Thermal correlation of the spin-½ transverse-field Ising antiferromagnet on the chain at T = 4

The infinite chain has a site at each integer. Bonds join sites that differ by 1. Each site has Pauli matrices X, Y, Z, and H is the sum of XᵢXⱼ over bonds and −(1/2) Zᵢ over sites. Bound ⟨X₁X₂⟩, where spin 1 is on the site at 0 and spin 2 is on the site at 1, in any equilibrium state at temperature T = 4 that has all of H's symmetries.

Bounds are rounded outwards (lower ones down, upper ones up), unless marked "about". Gaps come from the printed numbers.

In equilibrium no local operator a can lower the free energy, which gives the energy–entropy balance ⟨a†[H,a]⟩/T ≥ ⟨a†a⟩ ln(⟨a†a⟩/⟨aa†⟩). The right side is convex, and so at least its tangent (1 + t)⟨a†a⟩ − c⟨aa†⟩ whenever c ≥ eᵗ.

Let spins 3 and 4 be those at positions −1 and 2. Then [H, X₁] = −iY₁ and [H, Z₁] = −2iY₁X₂ − 2iY₁X₃, and so on. Symmetry, with complex conjugation, reduces the averages needed below to m₁ = ⟨X₁X₂⟩, m₂ = ⟨Y₁Y₂⟩, m₃ = ⟨Z₁Z₂⟩, m₄ = ⟨X₂X₃⟩, m₅ = ⟨Z₁⟩ and m₆ = ⟨Z₁X₂X₃⟩. Each inequality is scaled to whole numbers.

For a lower bound:
a = X₁X₂ + Y₁Y₂ − Z₁Z₂ has ⟨a†a⟩ = 3 + 2m₁ + 2m₂ − 2m₃, ⟨aa†⟩ = 3 + 2m₁ + 2m₂ − 2m₃ and ⟨a†[H,a]⟩ = −8m₁ − 8m₄, and with t = 0, c = 1 gives −m₁ − m₄ ≥ 0.
a = X₂ − iY₂ + X₁Z₂ has ⟨a†a⟩ = 3 − 2m₁ + 2m₅, ⟨aa†⟩ = 3 + 2m₁ − 2m₅ and ⟨a†[H,a]⟩ = 6 − 9m₁ − m₂ + 4m₄ + 5m₅ + 2m₆, and with t = 1, c = 11/4 gives 15 + 29m₁ − m₂ + 4m₄ − 33m₅ + 2m₆ ≥ 0.
a = −iY₂ + X₁Z₂ − iY₁ + Z₁X₂ has ⟨a†a⟩ = 4 − 4m₁ + 4m₂ + 4m₃, ⟨aa†⟩ = 4 + 4m₁ + 4m₂ − 4m₃ and ⟨a†[H,a]⟩ = 8 − 16m₁ + 8m₂ + 8m₃ + 8m₄ + 8m₅, and with t = 1, c = 11/4 gives 5 + 15m₁ + 5m₂ − 17m₃ + 2m₄ + 2m₅ ≥ 0.
a = −iY₂ + X₁Z₂ + iY₁ − Z₁X₂ has ⟨a†a⟩ = 4 − 4m₁ − 4m₂ − 4m₃, ⟨aa†⟩ = 4 + 4m₁ − 4m₂ + 4m₃ and ⟨a†[H,a]⟩ = 8 − 16m₁ − 8m₂ − 8m₃ + 8m₄, and with t = 1, c = 11/4 gives 5 + 15m₁ − 5m₂ + 17m₃ + 2m₄ ≥ 0.
Added with weights 62, 1, 15, 15, these make 165 + 417m₁ − m₂ + 2m₄ − 3m₅ + 2m₆ ≥ 0. As no m exceeds 1 in size, m₁ ≥ −173/417, about −0.415.

For an upper bound:
a = X₁X₂ + Y₁Y₂ + Z₁Z₂ has ⟨a†a⟩ = 3 − 2m₁ − 2m₂ − 2m₃, ⟨aa†⟩ = 3 − 2m₁ − 2m₂ − 2m₃ and ⟨a†[H,a]⟩ = −8m₁ + 8m₄, and with t = 0, c = 1 gives −m₁ + m₄ ≥ 0.
a = X₂ − iY₂ − X₁Z₂ has ⟨a†a⟩ = 3 + 2m₁ + 2m₅, ⟨aa†⟩ = 3 − 2m₁ − 2m₅ and ⟨a†[H,a]⟩ = −2 − 7m₁ + m₂ − 4m₄ + m₅ − 2m₆, and with t = 0, c = 1 gives −2 − 23m₁ + m₂ − 4m₄ − 15m₅ − 2m₆ ≥ 0.
a = Z₂ + iX₁Y₂ has ⟨a†a⟩ = 2 + 2m₁, ⟨aa†⟩ = 2 − 2m₁ and ⟨a†[H,a]⟩ = −4 − 8m₁ − 4m₄ + 2m₅, and with t = −1/4, c = 11/14 gives −13 − 71m₁ − 14m₄ + 7m₅ ≥ 0.
Added with weights 31, 1, 2, these make −28 − 196m₁ + m₂ − m₄ − m₅ − 2m₆ ≥ 0. As no m exceeds 1 in size, m₁ ≤ −23/196, about −0.117.

Imposing this for every a on k connected sites, at 12 equally spaced t up to ±0.6875, with stationarity and positive density matrices on k + 1 sites, is a semidefinite program. Gaps are relative to the size of a 14-site cluster's uncertified −0.24.
k | shapes of k sites | unknown averages | m₁ ≥ | m₁ ≤ | gap | time
1 | 1 | 4 | −0.999 | 0.002 | 417% | 0.3 s
2 | 1 | 12 | −0.375 | −0.148 | 95% | 0.1 s
3 | 1 | 37 | −0.286 | −0.210 | 32% | 0.7 s
4 | 1 | 123 | −0.259 | −0.229 | 13% | 30 s

At k = 3, the range is [−0.948, 0.948] without the balance inequalities, [−0.691, −0.210] with only the negative t, [−0.287, −0.165] with only the positive t, and [−0.298, −0.206] with four t up to ±0.5625. Leaving out stationarity gives [−0.287, −0.208]. At other temperatures, with the t spaced to suit, it is [−0.064, −0.061] at T = 16, [−0.130, −0.119] at T = 8, [−0.610, −0.325] at T = 2 and [−0.912, −0.405] at T = 1.